He⁺ in a spherical cavity with a harmonic potential: local-energy bounds

In atomic units, H = −½∇² − 2/r + 8r² acts in the 3D continuum region r < 0.5, with ψ = 0 at r = 0.5. Bound E, the lowest level with ℓ = 0, from both sides. Levels are counted within that sector.

Bounds, including intermediate ones, are rounded outwards (lower ones down, upper ones up). Gaps and shortfalls come from the printed numbers.

The term 8r² is at least 0. Removing the wall at r = 0.5 lowers every level, to the Coulomb level n = 1, so E ≥ −2²/(2·1²) = −2.000. A share 0.32 of the kinetic energy holds −2/r above its level n = 1, −2/0.32. The other 0.68 sees the empty cavity, whose lowest level exceeds 19.73, so E ≥ 0.68·19.73 − 2/0.32 ≥ 7.166. The tangent 2/r ≤ (3/32)/r² + 32/3 turns the empty cavity's Bessel order 1/2 into 1/4. That function's first positive zero exceeds 2.78, so E ≥ 2.78²/0.5 − 32/3 ≥ 4.790.

Put r = ½x and write the radial function as f(x). On 0 < x < 1,
  Hf = [−2x f″ − 4f′ − (4 − 2x³)f]/x.
The boundary condition is f(1) = 0. If f > 0 inside, E lies between the extremes of the local energy e = Hf/f (Barta). For e to stay finite, f needs f′(0) = −f(0) (the cusp) and f″(1) = −2f′(1).

For f = a₀ + a₁x + a₂x² + a₃x³ that means a₀ + a₁ = 0, a₀ + a₁ + a₂ + a₃ = 0 and a₁ + 3a₂ + 6a₃ = 0, so f = 3 − 3x − x² + x³ = (1 − x)(3 − x²). Then e = (24 + 4x + 6x² − 2x⁴)/(3 − x²), which is least at x = 0 and greatest at x = 1, so 8 ≤ E ≤ 16.

Degree 4 allows:
  f = (1 − x)(5 − 3x² + x³) = 5 − 5x − 3x² + 4x³ − x⁴,
  f′ = −5 − 6x + 12x² − 4x³,
  f″ = −6 + 24x − 12x²,
  x·Hf = 56x − 84x² + 34x³ − 6x⁴ − 6x⁵ + 8x⁶ − 2x⁷,
  e = (56 − 28x + 6x² − 6x⁴ + 2x⁵)/(5 − 3x² + x³).
Expand both polynomials in x^j(1 − x)^(5 − j):
j | numerator | denominator | ratio
0 | 56 | 5 | 11.20
1 | 252 | 25 | 10.08
2 | 454 | 47 | 9.66
3 | 410 | 42 | 9.76
4 | 180 | 18 | 10.00
5 | 30 | 3 | 10.00
The denominators are positive, so f has no other zero and e is a weighted mean of the ratios. Rows 2 and 0, rounded outwards, prove 9.65 ≤ E ≤ 11.20.

Degree 8 does better:
  f = (1 − x)(460 − 230x² + 57x⁴ + 2x⁵ − 13x⁶ + 3x⁷) = 460 − 460x − 230x² + 230x³ + 57x⁴ − 55x⁵ − 15x⁶ + 16x⁷ − 3x⁸,
  f′ = −460 − 460x + 690x² + 228x³ − 275x⁴ − 90x⁵ + 112x⁶ − 24x⁷,
  f″ = −460 + 1380x + 684x² − 1100x³ − 450x⁴ + 672x⁵ − 168x⁶,
  x·Hf = 4600x − 4600x² − 2280x³ + 2152x⁴ + 1020x⁵ − 1272x⁶ + 482x⁷ − 98x⁸ − 30x⁹ + 32x¹⁰ − 6x¹¹,
  e = (4600 − 2280x² − 128x³ + 892x⁴ − 380x⁵ + 102x⁶ + 4x⁷ − 26x⁸ + 6x⁹)/(460 − 230x² + 57x⁴ + 2x⁵ − 13x⁶ + 3x⁷).
Expand both polynomials in x^j(1 − x)^(9 − j):
j | numerator | denominator | ratio
0 | 4600 | 460 | 10.00000
1 | 41400 | 4140 | 10.00000
2 | 163320 | 16330 | 10.00122
3 | 370312 | 37030 | 10.00032
4 | 531844 | 53187 | 9.99951
5 | 501960 | 50197 | 9.99980
6 | 311542 | 31155 | 9.99974
7 | 122750 | 12276 | 9.99919
8 | 27900 | 2790 | 10.00000
9 | 2790 | 279 | 10.00000
Rows 7 and 2, rounded outwards, prove 9.99918 ≤ E ≤ 10.00123. Subdivision sharpens that to 9.99965 ≤ E ≤ 10.00040, with e least near x = 0.74.

The next level in the sector is Δ ≈ 56.9 higher. Polynomials fitted to flatten e about a numerical solution's energy, checked exactly, give:
degree | lower | upper | gap/Δ | seconds
5 | 9.86 | 10.16 | 0.0053 | 0.008
7 | 9.9978 | 10.0024 | 8.1e-5 | 0.01
9 | 9.999976 | 10.000024 | 8.4e-7 | 0.02

At E ≈ 10.00 the eigenfunction's series begins 1 − x − 0.5x² + 0.5x³ + 0.125x⁴ − 0.125x⁵, and f/460 begins 1 − x − 0.5x² + 0.5x³ + 0.124x⁴ − 0.120x⁵. The printed f of degree 8 has ⟨r⟩ ≈ 0.2330, against 0.2330 for the eigenfunction (both uncertified). Its bounds are 1.3e-5 Δ apart, while its mean energy agrees with E to 1e-8 Δ. The comparison bounds fall short of the best upper bound by 0.21 Δ (free atom), 0.050 Δ (shared kinetic energy) and 0.092 Δ (inverse-square tangent).

Local-energy bounds on the same level with ∂ψ/∂r = −σψ at r = 0.5:
σ | lower | upper
0 | −5.133 | −5.132
2 | −1.032 | −1.031
20 | 7.366 | 7.367
∞ (ψ = 0) | 9.999 | 10.001
The level crosses zero between σ = 2 and 20.